Temple and Schur bounds for Ni₄ as a three-armed star

All 4 sites are Ni²⁺ (s = 1). H = Σ J Sᵢ·Sⱼ over 3 bonds (model values, cm⁻¹):
J = 5 on 1–2
J = 4 on 1–4
J = 3 on 1–3
Bound E(S), the lowest energy of total spin S, and find the ground state's spin.

Bounds are rounded outwards (lower ones down, upper ones up), and the squared elements w and the terms of Schur's sum are rounded up. Errors and differences come from the printed numbers.

With S(…) summing spins, H is H₀ = 4 S₁·S(2,3,4) plus V = S₁·S₂ − S₁·S₃. If S(2,4) and S(2,3,4) have spins a and b, H₀ has Kambe's levels ε = −2 b(b+1) + 2 S(S+1) − 4. Piece by piece,
  S₁·S₂ ≥ −1×(1 + 1) = −2
  −S₁·S₃ ≥ −1×1 = −1
So V ≥ −2 − 1 = −3.

By Weyl, a sector's nth level is at least its nth ε − 3; ρ is this bound for n = 2. Its first Kambe state has ⟨H⟩ = η ≥ E, where each bond of V adds J × projection factors × the dot product of the groups it joins. V's squared elements w to other states follow from 6j symbols, and only nonzero ones are listed. Temple gives E ≥ η − Σw/(ρ − η) if η < ρ. The Schur complement gives E ≥ L if L < ρ and Σ w/(ε − 3 − L) ≤ η − L.

S = 2, 6 multiplets: (a, b) = (2, 3) at ε = −16, (1, 2) at −4, (2, 2) at −4, (0, 1) at 4, …
  η = −16 + 1×(1/3)×(−4) − 1×(1/3)×(−4) = −16, and ρ = −7.
  To (1, 2) at −4: w < 0.46667
  To (2, 2) at −4: w = (1 + 2×1)²×7/45 = 1.4
  Temple: E ≥ −16 − 1.86667/9 ≥ −16.208.
  Schur: L = −16.203 works, as 0.46667/9.203 + 1.4/9.203 ≤ 0.05071 + 0.15213 = 0.20284 ≤ 0.203.

S = 1, 6 multiplets: (a, b) = (1, 2) at ε = −12, (2, 2) at −12, (0, 1) at −4, (1, 1) at −4, …
  η = −12 + 1×(1/4)×(−3) − 1×(1/2)×(−3) = −11.25. The lowest ε is degenerate, so Weyl's E ≥ −15 stands.

Diagonalization certifies −16.15624 ≤ E(2) ≤ −16.15623. Errors from that upper end, relative to η − E ≈ −16 + 16.15623 = 0.15623, with Schur and Ritz keeping the lowest Kambe states exactly:
  Weyl: ≥ −19 (1820%)
  Temple: ≥ −16.208 (33%)
  1 state: ≥ −16.203 (30%), ≤ −16 (100%)
  3 states: ≥ −16.15669 (0.29%), ≤ −16.1536 (1.7%)
With the true second level, about −4.539, in place of ρ, Temple's formula would give −16 − 1.86667/11.461 ≈ −16.1629, an error of 4.3%.

For other spins Weyl gives E(0) ≥ −11 from (0, 1), E(3) ≥ −7 from (2, 3), E(4) ≥ 9 from (2, 3). So S = 2 is lowest, by between −15 + 16.15623 = 1.15623 and −11.25 + 16.15624 = 4.90624 cm⁻¹.